A lower bound worked in full for carbon disulfide (CS₂) with S1–C–S2 at 135°, (4e, 3o)

The model geometry is linear, with these bond lengths in Å: each C–S 1.56. From there the angle S1–C–S2 is set to 135°. H is the Coulomb Hamiltonian of 4 electrons in the 3 natural orbitals of a ¹A₁ CASSCF/cc-pVDZ solution, with 17 inner orbitals (8 a₁, 1 a₂, 1 b₁, 7 b₂) kept full.

Orbitals (C2v labels; main atomic weights):
1 (b₁): π(C–S); S 3p 54%, C 2p 45%
2 (a₂): nonbonding π; S 3p 99%
3 (b₁): π*(C–S); C 2p 52%, S 3p 45%

With E_pq = Σ_σ a†_pσ a_qσ, and leaving out the constant energy of the nuclei and inner orbitals, H = Σ h_pq E_pq + ½ Σ (pq|rs)(E_pq E_rs − δ_qr E_ps). The integrals below, rounded to whole millihartrees (mEh), define this finite model, whose lower bounds say nothing about the continuum. Those not related to them by permutation symmetry are zero.
h₁₁ = −1440, h₂₂ = −1225, h₃₃ = −1109, h₁₃ = −87
(11|11) = 375, (22|22) = 326, (33|33) = 379, (11|22) = 315, (11|33) = 367, (22|33) = 315
(12|12) = 91, (13|13) = 86, (23|23) = 78
(11|13) = 58, (12|23) = −77, (13|22) = −19, (13|33) = 55

Enclose its lowest singlet energy E by a trial state and a certificate short enough to check.

Energy bounds are rounded outwards (lower ones down, upper ones up), and floors on eigenvalues are rounded down. Gaps come from the printed energies.

The determinant Φ with occupations |220⟩ has E₀ = 2h₁₁ + 2h₂₂ + (11|11) + (22|22) + 4(11|22) − 2(12|12) = −3551. These orthogonal functions have its spin:
E₃₂²Φ/2, with coupling to Φ (23|23) = 78, lies −2h₂₂ + 2h₃₃ − (22|22) + (33|33) − 4(11|22) + 4(11|33) + 2(12|12) − 2(13|13) = 503 above it
E₃₁²Φ/2, with coupling to Φ (13|13) = 86, lies −2h₁₁ + 2h₃₃ − (11|11) + (33|33) − 4(11|22) + 4(22|33) + 2(12|12) − 2(23|23) = 692 above it
On Φ and these, H − E₀ has the lower triangle [0; 78, 503; 86, 91, 692]. The coefficients 1, −0.13, −0.1 give E ≤ −3551 − 19.6933/1.0269 ≤ −3570.17. Full CI, which is numerically exact, gives E ≤ −3570.194, so the correlation energy E₀ − E is 19.194 mEh.

On 4 electrons, H is a sum over pairs of K = (h + h′)/3 + v, where h and h′ act on the pair's two electrons and v is their repulsion. A singlet has on average 3 singlet and 3 triplet pairs. Each costs at least K's lowest eigenvalue for its spin (the D condition). The normalized pair 11 has 2×(−1440)/3 + 375 = −585.0, and 12 has (−1440 − 1225)/3 + 315 ± 91. Here are K's blocks, as rounded lower triangles, each with a floor on its eigenvalues that was proved by exact elimination.
Singlet 11, 13, 22, 33: [−585.0; 41.0, −396.7; 91.0, −108.9, −490.7; 86.0, 36.8, 78.0, −360.3] ≥ −673.5
Singlet 12, 23: [−482.3; −125.0, −385.0] ≥ −567.9
Triplet 12, 23: [−664.3; −29.0, −541.0] ≥ −670.9
Triplet 13: at least −568.7
So E ≥ −3×673.5 − 3×670.9 = −4033.2, a gap of 2412% of the correlation energy.

Holes give the Q condition. The full shell has the Fock elements F₁₁ = −1440 + 375 + 2×315 − 91 + 2×367 − 86 = 122, F₂₂ = −1225 + 326 + 2×315 − 91 + 2×315 − 78 = 192, F₃₃ = −1109 + 379 + 2×367 − 86 + 2×315 − 78 = 470 and F₁₃ = 65, and the energy tr(h + F) = −2990. Its 2 holes have −F for h and the same repulsion, and form one singlet pair.
Singlet 11, 13, 22, 33: [131.00; −9.90, −139.00; 91.00, −108.89, −58.00; 86.00, −14.14, 78.00, −561.00] ≥ −580.20
Singlet 12, 23: [92.00; −161.00, −269.00] ≥ −330.38
So E ≥ −2990 − 580.20 = −3570.20, which is exact but for rounding, since any state of one pair is allowed.